# A lower bound for every wave function made of electron pairs in fixed orbitals: three C–Cl σ bonds of carbon tetrachloride

Carbon tetrachloride (CCl₄, SMILES ClC(Cl)(Cl)Cl, with its heavy atoms numbered from the left). Bond lengths in Å: C–Cl3, C–Cl4, C–Cl5 1.77. We keep 6 electrons in 6 localized RHF/6-31G orbitals, and freeze the other 68. Filled in the mean field: 1 = σ(C–Cl4), 2 = σ(C–Cl3), 3 = σ(C–Cl5). Empty: 4 = σ*(C–Cl5), 5 = σ*(C–Cl3), 6 = σ*(C–Cl4). Only h_pp and the Coulomb and exchange integrals are kept, as no others matter below.

H = Σ h_pq E_pq + ½ Σ (pq|rs) (E_pq E_rs − δ_qr E_ps), where E_pq = a†_p↑ a_q↑ + a†_p↓ a_q↓. It is defined by these rounded integrals, in millihartree, with h_pq = h_qp and (pq|rs) = (qp|rs) = (rs|pq). Any others are zero.
h11 = −2904, h22 = −2903, h33 = −2903, h44 = −2150, h55 = −2150, h66 = −2150
(11|11) = 611, (11|22) = 360, (11|33) = 360, (11|44) = 362, (11|55) = 362, (11|66) = 534, (22|22) = 611, (22|33) = 360, (22|44) = 362, (22|55) = 534, (22|66) = 362, (33|33) = 611, (33|44) = 534, (33|55) = 362, (33|66) = 362, (44|44) = 511, (44|55) = 367, (44|66) = 367, (55|55) = 511, (55|66) = 367, (66|66) = 511
(12|12) = 15, (13|13) = 15, (14|14) = 17, (15|15) = 17, (16|16) = 140, (23|23) = 15, (24|24) = 17, (25|25) = 140, (26|26) = 17, (34|34) = 140, (35|35) = 17, (36|36) = 17, (45|45) = 21, (46|46) = 21, (56|56) = 21

Proved bounds are rounded outwards, the gaps between them come from the printed numbers, and a number after “at most” is rounded up. Means, estimates and other approximate numbers below are rounded one at a time, so a list of them can miss its exact total in the last digit, and one that shows as zero may just be small.

Let E be the lowest energy of 6 electrons among states in which each of these orbitals is either empty or doubly occupied (seniority zero). They include perfect pairing, the antisymmetrized geminal power and pair coupled cluster in these orbitals, so a lower bound on E limits the expectation value of H in any of those wave functions.

## Pairs as hard-core bosons

Let b_p = a_p↓ a_p↑ and N_p = b_p†b_p, which is 0 or 1. The b of different orbitals commute, and b_p b_p† = 1 − N_p. On these states
H = Σ_p (2 h_pp + (pp|pp)) N_p + Σ_{p<q} (4 (pp|qq) − 2 K_pq) N_p N_q + Σ_{p<q} K_pq (b_p†b_q + b_q†b_p),
with K_pq = (pq|pq). Count departures from the mean-field state Φ by x_i = 1 − N_i for its filled orbitals and x_a = N_a for its empty ones. Then the first two sums are
D = −11357 + 2377 x1 + 2375 x2 + 2375 x3 + 895 x4 + 895 x5 + 895 x6 + 1410 x1x2 + 1410 x1x3 − 1414 x1x4 − 1414 x1x5 − 1856 x1x6 + 1410 x2x3 − 1414 x2x4 − 1856 x2x5 − 1414 x2x6 − 1856 x3x4 − 1414 x3x5 − 1414 x3x6 + 1426 x4x5 + 1426 x4x6 + 1426 x5x6

## A trial state

Moving a pair from i to a raises D by some Δ. If that were the only excitation, it would have the amplitude −t, with t = K/(Δ/2 + √(Δ²/4 + K²)), and would lower the energy by K t. These are the main ones.

| i → a | K | Δ | t | K t |
| --- | --- | --- | --- | --- |
| 1 → 4 | 17 | 1858 | 0.009 | 0.2 |
| 1 → 5 | 17 | 1858 | 0.009 | 0.2 |
| 1 → 6 | 140 | 1416 | 0.098 | 13.7 |
| 2 → 4 | 17 | 1856 | 0.009 | 0.2 |
| 2 → 5 | 140 | 1414 | 0.098 | 13.7 |
| 2 → 6 | 17 | 1856 | 0.009 | 0.2 |
| 3 → 4 | 140 | 1414 | 0.098 | 13.7 |
| 3 → 5 | 17 | 1856 | 0.009 | 0.2 |
| 3 → 6 | 17 | 1856 | 0.009 | 0.2 |

Tuning the amplitudes numerically for the lowest energy gives
ψ = exp(−0.01 b4†b1 − 0.01 b5†b1 − 0.1 b6†b1 − 0.01 b4†b2 − 0.1 b5†b2 − 0.01 b6†b2 − 0.1 b4†b3 − 0.01 b5†b3 − 0.01 b6†b3) Φ.
Summing exactly over its 20 configurations gives ⟨x⟩ ≈ (0.010, 0.010, 0.010, 0.010, 0.010, 0.010). D has the mean −11313.88 and the hops −84.73, both rounded up, so E ≤ −11398.6.

## A nearly linear bound on D

The squares will need a positive multiple of each x, so first get rid of most of D's products. They are large, but they are nearly those of the square of the total charge. With y_i = −x_i and y_a = x_a, the sum Σ y is zero, so we may subtract (Σ λ_p y_p)(Σ y). That takes λ_p + λ_q from the coefficient of each y_p y_q, and λ_p from that of x_p, as x² = x. If every y_p y_q had the same coefficient, taking each λ to be half of it would remove them all. In general we tune the λ numerically for the best final bound, together with the bounds on the products that remain. That tuning allows the square of any combination of the b, or of the b†, and not only the simpler squares in the next section. Tuning the λ, with general squares and nothing rounded, reaches a lower bound of about −11398.9 (computed, not proved). With
λ = (705, 705, 705, 713, 713, 713),
D = −11357 + 1672 x1 + 1670 x2 + 1670 x3 + 182 x4 + 182 x5 + 182 x6 + 4 x1x4 + 4 x1x5 − 438 x1x6 + 4 x2x4 − 438 x2x5 + 4 x2x6 − 438 x3x4 + 4 x3x5 + 4 x3x6
Keep each positive product k_ia x_i x_a whose filled and empty orbitals are joined by a hop, and drop the other positive products. Bound each negative one by its own x, using x_p (1 − x_q) ≥ 0:
−438 x1x6 ≥ −220 x1 − 218 x6, −438 x2x5 ≥ −219 x2 − 219 x5, −438 x3x4 ≥ −219 x3 − 219 x4
That leaves
D ≥ −11357 + 1452 x1 + 1451 x2 + 1451 x3 − 37 x4 − 37 x5 − 36 x6 + 4 x1x4 + 4 x1x5 + 4 x2x4 + 4 x2x6 + 4 x3x5 + 4 x3x6

## Squares that vanish to first order

To first order in its amplitudes, a state like ψ is annihilated by B_i = b_i† + Σ_a t_ia b_a† and by B_a = b_a + Σ_i t_ia b_i. Subtract Σ z_p B_p†B_p from H. Subtract the square of b_i†b_a + t_ia too, with the weight k_ia, which uses up a kept product and costs k_ia t_ia². That removes the hop between i and a exactly if t_ia = K_ia/(z_i + z_a + k_ia). The squares of the B also contain z_p x_p + r_p (1 − x_p), where r_p = Σ_q z_q t_pq², which we round up, and the r are what lowers the bound. A hop c between two filled or two empty orbitals becomes a square when |c| (x_p + x_q) is added, so that is taken from the x too. The z should be as large as all this allows. Subtracting μ Σ y trades the filled orbitals' coefficients against the empty ones'. The numerically tuned value μ = −750 leaves room for
z = (682, 681, 681, 681, 681, 682)
B1 = b1† + (17/1367) b4† + (17/1367) b5† + (140/1364) b6†
B2 = b2† + (17/1366) b4† + (140/1362) b5† + (17/1367) b6†
B3 = b3† + (140/1362) b4† + (17/1366) b5† + (17/1367) b6†
B4 = b4 + (17/1367) b1 + (17/1366) b2 + (140/1362) b3
B5 = b5 + (17/1367) b1 + (140/1362) b2 + (17/1366) b3
B6 = b6 + (140/1364) b1 + (17/1367) b2 + (17/1367) b3

The squares' cross terms also change the hops between two filled or two empty orbitals, to c = K_pq − Σ_s z_s t_ps t_qs. The table below adds up their unrounded sizes for each orbital, and rounds up. The c are about
13.2 for 1–2, 13.2 for 1–3, 13.2 for 2–3, 19.2 for 4–5, 19.2 for 4–6, 19.2 for 5–6

| orbital | coefficient of x, with μ | z | r | sizes of its leftover hops | what is left |
| --- | --- | --- | --- | --- | --- |
| 1 | 702 | 682 | 7.4 | 26.4 | 1 |
| 2 | 701 | 681 | 7.41 | 26.4 | 1.01 |
| 3 | 701 | 681 | 7.41 | 26.4 | 1.01 |
| 4 | 713 | 681 | 7.41 | 38.4 | 1.01 |
| 5 | 713 | 681 | 7.41 | 38.4 | 1.01 |
| 6 | 714 | 682 | 7.4 | 38.4 | 1 |

No leftover is negative. The terms k t² add up to at most 0.01. Hence E ≥ −11357 − 7.4 − 7.41 − 7.41 − 7.41 − 7.41 − 7.4 − 0.01 = −11401.45.

The lower bound is at most 2.9 below the upper bound. Evaluating each nonnegative part in ψ shows where that slack lies.

| part | slack |
| --- | --- |
| the squares for the filled orbitals | 0.1 |
| the squares for the empty orbitals | 0.1 |
| the squares for the leftover hops | 2.4 |
| the squares of the b_i†b_a + t | 0.0 |
| the products that were dropped or bounded | 0.3 |
| the leftover terms in x, and rounding | 0.1 |
| rounding of the total and of the rows above | −0.1 |

## Putting the other hops to work

A hop K between two filled or two empty orbitals was paid for by the plain square of b_p + b_q or its adjoint, which doesn't vanish on ψ. Use the square of B_p + B_q instead. It pays for part of the main hops as well, and should win back up to about K Σ_s (t_ps + t_qs)².

| hop | K | estimated gain |
| --- | --- | --- |
| 1–2 | 15 | 0.4 |
| 1–3 | 15 | 0.4 |
| 2–3 | 15 | 0.4 |
| 4–5 | 21 | 0.6 |
| 4–6 | 21 | 0.6 |
| 5–6 | 21 | 0.6 |

Do this for 1–2, 1–3, 2–3, 4–5, 4–6 and 5–6. So subtract Σ Z_pq B_p†B_q, where the matrix Z has z on its diagonal and these K off it, and is positive definite. The amplitudes must now solve Σ_j Z_ij t_ja + Σ_b t_ib Z_ba + k_ia t_ia = K_ia, and r_p = Σ t_pq Z_qs t_sp. With μ = −744, take
z = (711, 710, 710, 710, 710, 711)
B1 = b1† + 0.0092 b4† + 0.0092 b5† + 0.098 b6†
B2 = b2† + 0.0092 b4† + 0.0981 b5† + 0.0092 b6†
B3 = b3† + 0.0981 b4† + 0.0092 b5† + 0.0092 b6†
B4 = b4 + 0.0092 b1 + 0.0092 b2 + 0.0981 b3
B5 = b5 + 0.0092 b1 + 0.0981 b2 + 0.0092 b3
B6 = b6 + 0.098 b1 + 0.0092 b2 + 0.0092 b3

The squares' cross terms also change the hops between two filled or two empty orbitals, to c = K_pq − Z_pq − Σ t_ps Z_su t_uq. The table below adds up their unrounded sizes for each orbital, and rounds up. The c are about
−1.6 for 1–2, −1.6 for 1–3, −1.6 for 2–3, −1.5 for 4–5, −1.5 for 4–6, −1.5 for 5–6

| orbital | coefficient of x, with μ | z | r | sizes of its leftover hops | what is left |
| --- | --- | --- | --- | --- | --- |
| 1 | 708 | 711 | 7.03 | 3.2 | 0.83 |
| 2 | 707 | 710 | 7.04 | 3.2 | 0.84 |
| 3 | 707 | 710 | 7.04 | 3.2 | 0.84 |
| 4 | 707 | 710 | 7.01 | 3.1 | 0.91 |
| 5 | 707 | 710 | 7.01 | 3.1 | 0.91 |
| 6 | 708 | 711 | 7.01 | 3.1 | 0.91 |

No leftover is negative. Rounding the amplitudes leaves hops between filled and empty orbitals whose sizes add up to at most 0.28. The terms k t² add up to at most 0.01. Hence E ≥ −11357 − 7.03 − 7.04 − 7.04 − 7.01 − 7.01 − 7.01 − 0.28 − 0.01 = −11399.43.

The lower bound is at most 0.9 below the upper bound. Evaluating each nonnegative part in ψ shows where that slack lies.

| part | slack |
| --- | --- |
| the squares for the filled orbitals | 0.0 |
| the squares for the empty orbitals | 0.0 |
| the squares for the leftover hops | 0.1 |
| the squares of the b_i†b_a + t | 0.0 |
| the products that were dropped or bounded | 0.3 |
| the leftover terms in x, and rounding | 0.4 |
| rounding of the total and of the rows above | 0.1 |

## Testing a natural-orbital functional

Piris's functional PNOF7 prescribes the means of x_p x_q and b_p†b_q directly, without a wave function. Pair the orbitals as 1–6, 2–5 and 3–4, and let φ_p = √(⟨x_p⟩(1 − ⟨x_p⟩)). The two orbitals of a pair are excited together, with ⟨b_i†b_a⟩ = −φ_i. Orbitals of different pairs are excited independently, and yet have ⟨b_p†b_q⟩ = −φ_p φ_q. With ⟨x⟩ = 0.012, 0.012 and 0.012 for the pairs, which is near its minimum, and 0 for any other orbital, its energy is about −11402.5. That is below the bound, so no paired state has these means, and some part of the proof must be negative for them.

| part | value for PNOF7 |
| --- | --- |
| the squares for the filled orbitals | −1.7 |
| the squares for the empty orbitals | −2.2 |
| the squares for the leftover hops | 0.4 |
| the squares of the b_i†b_a + t | 0.0 |
| the products that were dropped or bounded | 0.0 |
| the leftover terms in x, and rounding | 0.4 |

## Result

So, rounding outwards, −11399.5 ≤ E ≤ −11398.6 is proved for this Hamiltonian. The window is 0.9 millihartree wide, against the 41.6 by which the upper bound lies below the mean-field determinant. Diagonalizing in floating point gives E ≈ −11398.7, which isn't part of the proof.

# The same method for three C–Cl σ bonds of carbon tetrachloride with its C–Cl5 bond stretched to 2.40 Å

Carbon tetrachloride (CCl₄, SMILES ClC(Cl)(Cl)Cl, with its heavy atoms numbered from the left), with its C–Cl5 bond stretched from 1.77 to 2.40 Å. Bond lengths in Å: C–Cl3, C–Cl4 1.77. We keep 6 electrons in 6 localized RHF/6-31G orbitals, and freeze the other 68. Filled in the mean field: 1 = σ(C–Cl4), 2 = σ(C–Cl3), 3 = σ(C–Cl5). Empty: 4 = σ*(C–Cl5), 5 = σ*(C–Cl3), 6 = σ*(C–Cl4). Only h_pp and the Coulomb and exchange integrals are kept, as no others matter below.

H = Σ h_pq E_pq + ½ Σ (pq|rs) (E_pq E_rs − δ_qr E_ps), where E_pq = a†_p↑ a_q↑ + a†_p↓ a_q↓. It is defined by these rounded integrals, in millihartree, with h_pq = h_qp and (pq|rs) = (qp|rs) = (rs|pq). Any others are zero.
h11 = −2808, h22 = −2807, h33 = −2171, h44 = −2095, h55 = −2032, h66 = −2032
(11|11) = 613, (11|22) = 359, (11|33) = 301, (11|44) = 359, (11|55) = 358, (11|66) = 535, (22|22) = 613, (22|33) = 301, (22|44) = 359, (22|55) = 535, (22|66) = 358, (33|33) = 449, (33|44) = 415, (33|55) = 294, (33|66) = 294, (44|44) = 439, (44|55) = 355, (44|66) = 355, (55|55) = 510, (55|66) = 359, (66|66) = 510
(12|12) = 14, (13|13) = 14, (14|14) = 20, (15|15) = 17, (16|16) = 141, (23|23) = 14, (24|24) = 20, (25|25) = 141, (26|26) = 17, (34|34) = 138, (35|35) = 13, (36|36) = 13, (45|45) = 22, (46|46) = 22, (56|56) = 20

Let E be the lowest energy of 6 electrons among states in which each of these orbitals is either empty or doubly occupied (seniority zero).

## Pairs as hard-core bosons

On these states
H = Σ_p (2 h_pp + (pp|pp)) N_p + Σ_{p<q} (4 (pp|qq) − 2 K_pq) N_p N_q + Σ_{p<q} K_pq (b_p†b_q + b_q†b_p),
with K_pq = (pq|pq). Count departures from the mean-field state Φ by x_i = 1 − N_i for its filled orbitals and x_a = N_a for its empty ones. Then the first two sums are
D = −10137 + 2419 x1 + 2417 x2 + 1541 x3 + 425 x4 + 852 x5 + 852 x6 + 1408 x1x2 + 1176 x1x3 − 1396 x1x4 − 1398 x1x5 − 1858 x1x6 + 1176 x2x3 − 1396 x2x4 − 1858 x2x5 − 1398 x2x6 − 1384 x3x4 − 1150 x3x5 − 1150 x3x6 + 1376 x4x5 + 1376 x4x6 + 1396 x5x6

## A trial state

| i → a | K | Δ | t | K t |
| --- | --- | --- | --- | --- |
| 1 → 4 | 20 | 1448 | 0.014 | 0.3 |
| 1 → 5 | 17 | 1873 | 0.009 | 0.2 |
| 1 → 6 | 141 | 1413 | 0.0988 | 13.9 |
| 2 → 4 | 20 | 1446 | 0.014 | 0.3 |
| 2 → 5 | 141 | 1411 | 0.099 | 14.0 |
| 2 → 6 | 17 | 1871 | 0.009 | 0.2 |
| 3 → 4 | 138 | 582 | 0.225 | 31.1 |
| 3 → 5 | 13 | 1243 | 0.010 | 0.1 |
| 3 → 6 | 13 | 1243 | 0.010 | 0.1 |

Tuning the amplitudes numerically for the lowest energy gives
ψ = exp(−0.01 b4†b1 − 0.01 b5†b1 − 0.1 b6†b1 − 0.01 b4†b2 − 0.1 b5†b2 − 0.01 b6†b2 − 0.22 b4†b3 − 0.01 b5†b3 − 0.01 b6†b3) Φ.
Summing exactly over its 20 configurations gives ⟨x⟩ ≈ (0.010, 0.010, 0.046, 0.046, 0.010, 0.010). D has the mean −10081.2 and the hops −115.1, both rounded up, so E ≤ −10196.3.

## A nearly linear bound on D

With y_i = −x_i and y_a = x_a, the sum Σ y is zero, so we may subtract (Σ λ_p y_p)(Σ y). Tuning the λ, with general squares and nothing rounded, reaches a lower bound of about −10196.8 (computed, not proved). With
λ = (709, 709, 467, 687, 689, 689),
D = −10137 + 1710 x1 + 1708 x2 + 1074 x3 − 262 x4 + 163 x5 + 163 x6 − 10 x1x2 − 460 x1x6 − 460 x2x5 − 230 x3x4 + 6 x3x5 + 6 x3x6 + 18 x5x6
Keep each positive product k_ia x_i x_a whose filled and empty orbitals are joined by a hop, and drop the other positive products. Bound each negative one by its own x, using x_p (1 − x_q) ≥ 0:
−10 x1x2 ≥ −6 x1 − 4 x2, −460 x1x6 ≥ −460 x6, −460 x2x5 ≥ −460 x5, −230 x3x4 ≥ −230 x3
That leaves
D ≥ −10137 + 1704 x1 + 1704 x2 + 844 x3 − 262 x4 − 297 x5 − 297 x6 + 6 x3x5 + 6 x3x6

## Squares that vanish to first order

Subtract Σ z_p B_p†B_p from H. Subtract the square of b_i†b_a + t_ia too, with the weight k_ia, which uses up a kept product and costs k_ia t_ia². That removes the hop between i and a exactly if t_ia = K_ia/(z_i + z_a + k_ia). The numerically tuned value μ = −579 leaves room for
z = (1102, 1102, 258, 296, 258, 258)
B1 = b1† + (20/1398) b4† + (17/1360) b5† + (141/1360) b6†
B2 = b2† + (20/1398) b4† + (141/1360) b5† + (17/1360) b6†
B3 = b3† + (138/554) b4† + (13/522) b5† + (13/522) b6†
B4 = b4 + (20/1398) b1 + (20/1398) b2 + (138/554) b3
B5 = b5 + (17/1360) b1 + (141/1360) b2 + (13/522) b3
B6 = b6 + (141/1360) b1 + (17/1360) b2 + (13/522) b3

The squares' cross terms also change the hops between two filled or two empty orbitals, to c = K_pq − Σ_s z_s t_ps t_qs. The table below adds up their unrounded sizes for each orbital, and rounds up. The c are about
13.3 for 1–2, 12.2 for 1–3, 12.2 for 2–3, 18.6 for 4–5, 18.6 for 4–6, 17.0 for 5–6

| orbital | coefficient of x, with μ | z | r | sizes of its leftover hops | what is left |
| --- | --- | --- | --- | --- | --- |
| 1 | 1125 | 1102 | 2.88 | 25.5 | 0.38 |
| 2 | 1125 | 1102 | 2.88 | 25.5 | 0.38 |
| 3 | 265 | 258 | 18.69 | 24.4 | 1.29 |
| 4 | 317 | 296 | 16.46 | 37.2 | 0.26 |
| 5 | 282 | 258 | 12.18 | 35.6 | 0.58 |
| 6 | 282 | 258 | 12.18 | 35.6 | 0.58 |

No leftover is negative. The terms k t² add up to at most 0.01. Hence E ≥ −10137 − 2.88 − 2.88 − 18.69 − 16.46 − 12.18 − 12.18 − 0.01 = −10202.28.

The lower bound is at most 6.0 below the upper bound.

| part | slack |
| --- | --- |
| the squares for the filled orbitals | 0.5 |
| the squares for the empty orbitals | 0.4 |
| the squares for the leftover hops | 4.6 |
| the squares of the b_i†b_a + t | 0.0 |
| the products that were dropped or bounded | 0.3 |
| the leftover terms in x, and rounding | 0.1 |
| rounding of the total and of the rows above | 0.1 |

## Putting the other hops to work

A hop K between two filled or two empty orbitals was paid for by the plain square of b_p + b_q or its adjoint, which doesn't vanish on ψ. Use the square of B_p + B_q instead.

| hop | K | estimated gain |
| --- | --- | --- |
| 1–2 | 14 | 0.4 |
| 1–3 | 14 | 1.2 |
| 2–3 | 14 | 1.2 |
| 4–5 | 22 | 2.0 |
| 4–6 | 22 | 2.0 |
| 5–6 | 20 | 0.6 |

Do this for 1–2, 1–3, 2–3, 4–5, 4–6 and 5–6. So subtract Σ Z_pq B_p†B_q, where the matrix Z has z on its diagonal and these K off it, and is positive definite. The amplitudes must now solve Σ_j Z_ij t_ja + Σ_b t_ib Z_ba + k_ia t_ia = K_ia, and r_p = Σ t_pq Z_qs t_sp. With μ = −573, take
z = (1131, 1131, 284, 321, 282, 282)
B1 = b1† + 0.0098 b4† + 0.0094 b5† + 0.0993 b6†
B2 = b2† + 0.0098 b4† + 0.0993 b5† + 0.0094 b6†
B3 = b3† + 0.2268 b4† + 0.011 b5† + 0.011 b6†
B4 = b4 + 0.0098 b1 + 0.0098 b2 + 0.2268 b3
B5 = b5 + 0.0094 b1 + 0.0993 b2 + 0.011 b3
B6 = b6 + 0.0993 b1 + 0.0094 b2 + 0.011 b3

The squares' cross terms also change the hops between two filled or two empty orbitals, to c = K_pq − Z_pq − Σ t_ps Z_su t_uq. The table below adds up their unrounded sizes for each orbital, and rounds up. The c are about
−0.8 for 1–2, −1.6 for 1–3, −1.6 for 2–3, −2.3 for 4–5, −2.3 for 4–6, −2.3 for 5–6

| orbital | coefficient of x, with μ | z | r | sizes of its leftover hops | what is left |
| --- | --- | --- | --- | --- | --- |
| 1 | 1131 | 1131 | 2.93 | 2.5 | 0.43 |
| 2 | 1131 | 1131 | 2.93 | 2.5 | 0.43 |
| 3 | 271 | 284 | 16.81 | 3.3 | 0.51 |
| 4 | 311 | 321 | 14.96 | 4.6 | 0.36 |
| 5 | 276 | 282 | 11.35 | 4.6 | 0.75 |
| 6 | 276 | 282 | 11.35 | 4.6 | 0.75 |

No leftover is negative. Rounding the amplitudes leaves hops between filled and empty orbitals whose sizes add up to at most 0.27. The terms k t² add up to at most 0.01. Hence E ≥ −10137 − 2.93 − 2.93 − 16.81 − 14.96 − 11.35 − 11.35 − 0.27 − 0.01 = −10197.61.

The lower bound is at most 1.4 below the upper bound.

| part | slack |
| --- | --- |
| the squares for the filled orbitals | 0.0 |
| the squares for the empty orbitals | 0.0 |
| the squares for the leftover hops | 0.4 |
| the squares of the b_i†b_a + t | 0.0 |
| the products that were dropped or bounded | 0.3 |
| the leftover terms in x, and rounding | 0.4 |
| rounding of the total and of the rows above | 0.3 |

## Testing a natural-orbital functional

Piris's functional PNOF7 prescribes the means of x_p x_q and b_p†b_q directly, without a wave function. Pair the orbitals as 1–6, 2–5 and 3–4, and let φ_p = √(⟨x_p⟩(1 − ⟨x_p⟩)). With ⟨x⟩ = 0.013, 0.013 and 0.058 for the pairs, which is near its minimum, and 0 for any other orbital, its energy is about −10204.0. That is below the bound, so no paired state has these means, and some part of the proof must be negative for them.

| part | value for PNOF7 |
| --- | --- |
| the squares for the filled orbitals | −3.7 |
| the squares for the empty orbitals | −4.3 |
| the squares for the leftover hops | 1.1 |
| the squares of the b_i†b_a + t | 0.0 |
| the products that were dropped or bounded | 0.1 |
| the leftover terms in x, and rounding | 0.4 |

## Result

So, rounding outwards, −10197.7 ≤ E ≤ −10196.3 is proved for this Hamiltonian. The window is 1.4 millihartree wide, against the 59.3 by which the upper bound lies below the mean-field determinant. Diagonalizing in floating point gives E ≈ −10196.5, which isn't part of the proof.

# The same method for three C–Cl σ bonds of carbon tetrachloride with its C–Cl5 bond stretched to 3.35 Å

Carbon tetrachloride (CCl₄, SMILES ClC(Cl)(Cl)Cl, with its heavy atoms numbered from the left), with its C–Cl5 bond stretched from 1.77 to 3.35 Å. Bond lengths in Å: C–Cl3, C–Cl4 1.77. We keep 6 electrons in 6 localized RHF/6-31G orbitals, and freeze the other 68. Filled in the mean field: 1 = σ(C–Cl4), 2 = σ(C–Cl3), 3 = σ(C–Cl5). Empty: 4 = σ*(C–Cl5), 5 = σ*(C–Cl3), 6 = σ*(C–Cl4). Only h_pp and the Coulomb and exchange integrals are kept, as no others matter below.

H = Σ h_pq E_pq + ½ Σ (pq|rs) (E_pq E_rs − δ_qr E_ps), where E_pq = a†_p↑ a_q↑ + a†_p↓ a_q↓. It is defined by these rounded integrals, in millihartree, with h_pq = h_qp and (pq|rs) = (qp|rs) = (rs|pq). Any others are zero.
h11 = −2711, h22 = −2710, h33 = −1688, h44 = −1999, h55 = −1930, h66 = −1930
(11|11) = 610, (11|22) = 359, (11|33) = 239, (11|44) = 366, (11|55) = 354, (11|66) = 531, (22|22) = 610, (22|33) = 239, (22|44) = 366, (22|55) = 531, (22|66) = 354, (33|33) = 369, (33|44) = 316, (33|55) = 234, (33|66) = 234, (44|44) = 397, (44|55) = 355, (44|66) = 355, (55|55) = 503, (55|66) = 349, (66|66) = 503
(12|12) = 14, (13|13) = 12, (14|14) = 23, (15|15) = 18, (16|16) = 140, (23|23) = 12, (24|24) = 23, (25|25) = 140, (26|26) = 18, (34|34) = 126, (35|35) = 14, (36|36) = 14, (45|45) = 23, (46|46) = 23, (56|56) = 20

Let E be the lowest energy of 6 electrons among states in which each of these orbitals is either empty or doubly occupied (seniority zero).

## Pairs as hard-core bosons

On these states
H = Σ_p (2 h_pp + (pp|pp)) N_p + Σ_{p<q} (4 (pp|qq) − 2 K_pq) N_p N_q + Σ_{p<q} K_pq (b_p†b_q + b_q†b_p),
with K_pq = (pq|pq). Count departures from the mean-field state Φ by x_i = 1 − N_i for its filled orbitals and x_a = N_a for its empty ones. Then the first two sums are
D = −9357 + 2472 x1 + 2470 x2 + 1143 x3 + 247 x4 + 775 x5 + 775 x6 + 1408 x1x2 + 932 x1x3 − 1418 x1x4 − 1380 x1x5 − 1844 x1x6 + 932 x2x3 − 1418 x2x4 − 1844 x2x5 − 1380 x2x6 − 1012 x3x4 − 908 x3x5 − 908 x3x6 + 1374 x4x5 + 1374 x4x6 + 1356 x5x6

## A trial state

| i → a | K | Δ | t | K t |
| --- | --- | --- | --- | --- |
| 1 → 4 | 23 | 1301 | 0.018 | 0.4 |
| 1 → 5 | 18 | 1867 | 0.010 | 0.2 |
| 1 → 6 | 140 | 1403 | 0.0988 | 13.8 |
| 2 → 4 | 23 | 1299 | 0.018 | 0.4 |
| 2 → 5 | 140 | 1401 | 0.099 | 13.9 |
| 2 → 6 | 18 | 1865 | 0.010 | 0.2 |
| 3 → 4 | 126 | 378 | 0.302776 | 38.1 |
| 3 → 5 | 14 | 1010 | 0.014 | 0.2 |
| 3 → 6 | 14 | 1010 | 0.014 | 0.2 |

Tuning the amplitudes numerically for the lowest energy gives
ψ = exp(−0.01 b4†b1 − 0.01 b5†b1 − 0.1 b6†b1 − 0.01 b4†b2 − 0.1 b5†b2 − 0.01 b6†b2 − 0.3 b4†b3 − 0.01 b5†b3 − 0.01 b6†b3) Φ.
Summing exactly over its 20 configurations gives ⟨x⟩ ≈ (0.010, 0.010, 0.083, 0.083, 0.010, 0.010). D has the mean −9297.2 and the hops −126.2, both rounded up, so E ≤ −9423.4.

## A nearly linear bound on D

With y_i = −x_i and y_a = x_a, the sum Σ y is zero, so we may subtract (Σ λ_p y_p)(Σ y). Tuning the λ, with general squares and nothing rounded, reaches a lower bound of about −9424.2 (computed, not proved). With
λ = (704, 704, 230, 714, 678, 678),
D = −9357 + 1768 x1 + 1766 x2 + 913 x3 − 467 x4 + 97 x5 + 97 x6 − 2 x1x3 + 2 x1x5 − 462 x1x6 − 2 x2x3 − 462 x2x5 + 2 x2x6 − 68 x3x4 − 18 x4x5 − 18 x4x6
Keep each positive product k_ia x_i x_a whose filled and empty orbitals are joined by a hop, and drop the other positive products. Bound each negative one by its own x, using x_p (1 − x_q) ≥ 0:
−2 x1x3 ≥ −2 x1, −462 x1x6 ≥ −462 x6, −2 x2x3 ≥ −2 x2, −462 x2x5 ≥ −462 x5, −68 x3x4 ≥ −68 x3, −18 x4x5 ≥ −18 x5, −18 x4x6 ≥ −18 x6
That leaves
D ≥ −9357 + 1766 x1 + 1764 x2 + 845 x3 − 467 x4 − 383 x5 − 383 x6 + 2 x1x5 + 2 x2x6

## Squares that vanish to first order

Subtract Σ z_p B_p†B_p from H. Subtract the square of b_i†b_a + t_ia too, with the weight k_ia, which uses up a kept product and costs k_ia t_ia². That removes the hop between i and a exactly if t_ia = K_ia/(z_i + z_a + k_ia). The numerically tuned value μ = −665 leaves room for
z = (1080, 1078, 182, 182, 258, 258)
B1 = b1† + (23/1262) b4† + (18/1340) b5† + (140/1338) b6†
B2 = b2† + (23/1260) b4† + (140/1336) b5† + (18/1338) b6†
B3 = b3† + (126/364) b4† + (14/440) b5† + (14/440) b6†
B4 = b4 + (23/1262) b1 + (23/1260) b2 + (126/364) b3
B5 = b5 + (18/1340) b1 + (140/1336) b2 + (14/440) b3
B6 = b6 + (140/1338) b1 + (18/1338) b2 + (14/440) b3

The squares' cross terms also change the hops between two filled or two empty orbitals, to c = K_pq − Σ_s z_s t_ps t_qs. The table below adds up their unrounded sizes for each orbital, and rounds up. The c are about
13.2 for 1–2, 9.9 for 1–3, 9.9 for 2–3, 18.7 for 4–5, 18.7 for 4–6, 16.8 for 5–6

| orbital | coefficient of x, with μ | z | r | sizes of its leftover hops | what is left |
| --- | --- | --- | --- | --- | --- |
| 1 | 1101 | 1080 | 2.94 | 23.1 | 0.84 |
| 2 | 1099 | 1078 | 2.95 | 23.1 | 0.85 |
| 3 | 180 | 182 | 22.34 | 19.8 | 0.54 |
| 4 | 198 | 182 | 22.53 | 37.4 | 1.13 |
| 5 | 282 | 258 | 12.22 | 35.5 | 0.72 |
| 6 | 282 | 258 | 12.21 | 35.5 | 0.71 |

No leftover is negative. The terms k t² add up to at most 0.01. Hence E ≥ −9357 − 2.94 − 2.95 − 22.34 − 22.53 − 12.22 − 12.21 − 0.01 = −9432.2.

The lower bound is at most 8.8 below the upper bound.

| part | slack |
| --- | --- |
| the squares for the filled orbitals | 0.8 |
| the squares for the empty orbitals | 0.7 |
| the squares for the leftover hops | 6.5 |
| the squares of the b_i†b_a + t | 0.0 |
| the products that were dropped or bounded | 0.6 |
| the leftover terms in x, and rounding | 0.2 |

## Putting the other hops to work

A hop K between two filled or two empty orbitals was paid for by the plain square of b_p + b_q or its adjoint, which doesn't vanish on ψ. Use the square of B_p + B_q instead.

| hop | K | estimated gain |
| --- | --- | --- |
| 1–2 | 14 | 0.4 |
| 1–3 | 12 | 1.8 |
| 2–3 | 12 | 1.8 |
| 4–5 | 23 | 3.7 |
| 4–6 | 23 | 3.7 |
| 5–6 | 20 | 0.6 |

Do this for 1–2, 1–3, 2–3, 4–5, 4–6 and 5–6. So subtract Σ Z_pq B_p†B_q, where the matrix Z has z on its diagonal and these K off it, and is positive definite. The amplitudes must now solve Σ_j Z_ij t_ja + Σ_b t_ib Z_ba + k_ia t_ia = K_ia, and r_p = Σ t_pq Z_qs t_sp. With μ = −656, take
z = (1109, 1107, 204, 203, 278, 278)
B1 = b1† + 0.0126 b4† + 0.0102 b5† + 0.1004 b6†
B2 = b2† + 0.0127 b4† + 0.1005 b5† + 0.0102 b6†
B3 = b3† + 0.3076 b4† + 0.0111 b5† + 0.0112 b6†
B4 = b4 + 0.0126 b1 + 0.0127 b2 + 0.3076 b3
B5 = b5 + 0.0102 b1 + 0.1005 b2 + 0.0111 b3
B6 = b6 + 0.1004 b1 + 0.0102 b2 + 0.0112 b3

The squares' cross terms also change the hops between two filled or two empty orbitals, to c = K_pq − Z_pq − Σ t_ps Z_su t_uq. The table below adds up their unrounded sizes for each orbital, and rounds up. The c are about
−0.9 for 1–2, −1.9 for 1–3, −1.9 for 2–3, −2.7 for 4–5, −2.7 for 4–6, −2.5 for 5–6

| orbital | coefficient of x, with μ | z | r | sizes of its leftover hops | what is left |
| --- | --- | --- | --- | --- | --- |
| 1 | 1110 | 1109 | 2.97 | 2.9 | 1.07 |
| 2 | 1108 | 1107 | 2.98 | 2.9 | 1.08 |
| 3 | 189 | 204 | 19.6 | 3.9 | 0.7 |
| 4 | 189 | 203 | 19.85 | 5.4 | 0.45 |
| 5 | 273 | 278 | 11.38 | 5.2 | 1.18 |
| 6 | 273 | 278 | 11.38 | 5.2 | 1.18 |

No leftover is negative. Rounding the amplitudes leaves hops between filled and empty orbitals whose sizes add up to at most 0.24. The terms k t² add up to at most 0.01. Hence E ≥ −9357 − 2.97 − 2.98 − 19.6 − 19.85 − 11.38 − 11.38 − 0.24 − 0.01 = −9425.41.

The lower bound is at most 2.1 below the upper bound.

| part | slack |
| --- | --- |
| the squares for the filled orbitals | 0.1 |
| the squares for the empty orbitals | 0.0 |
| the squares for the leftover hops | 0.8 |
| the squares of the b_i†b_a + t | 0.0 |
| the products that were dropped or bounded | 0.6 |
| the leftover terms in x, and rounding | 0.4 |
| rounding of the total and of the rows above | 0.2 |

## Testing a natural-orbital functional

Piris's functional PNOF7 prescribes the means of x_p x_q and b_p†b_q directly, without a wave function. Pair the orbitals as 1–6, 2–5 and 3–4, and let φ_p = √(⟨x_p⟩(1 − ⟨x_p⟩)). With ⟨x⟩ = 0.014, 0.014 and 0.101 for the pairs, which is near its minimum, and 0 for any other orbital, its energy is about −9433.5. That is below the bound, so no paired state has these means, and some part of the proof must be negative for them.

| part | value for PNOF7 |
| --- | --- |
| the squares for the filled orbitals | −4.8 |
| the squares for the empty orbitals | −6.1 |
| the squares for the leftover hops | 1.9 |
| the squares of the b_i†b_a + t | 0.0 |
| the products that were dropped or bounded | 0.5 |
| the leftover terms in x, and rounding | 0.5 |
| rounding of the total and of the rows above | −0.1 |

## Result

So, rounding outwards, −9425.5 ≤ E ≤ −9423.4 is proved for this Hamiltonian. The window is 2.1 millihartree wide, against the 66.4 by which the upper bound lies below the mean-field determinant. Diagonalizing in floating point gives E ≈ −9423.6, which isn't part of the proof.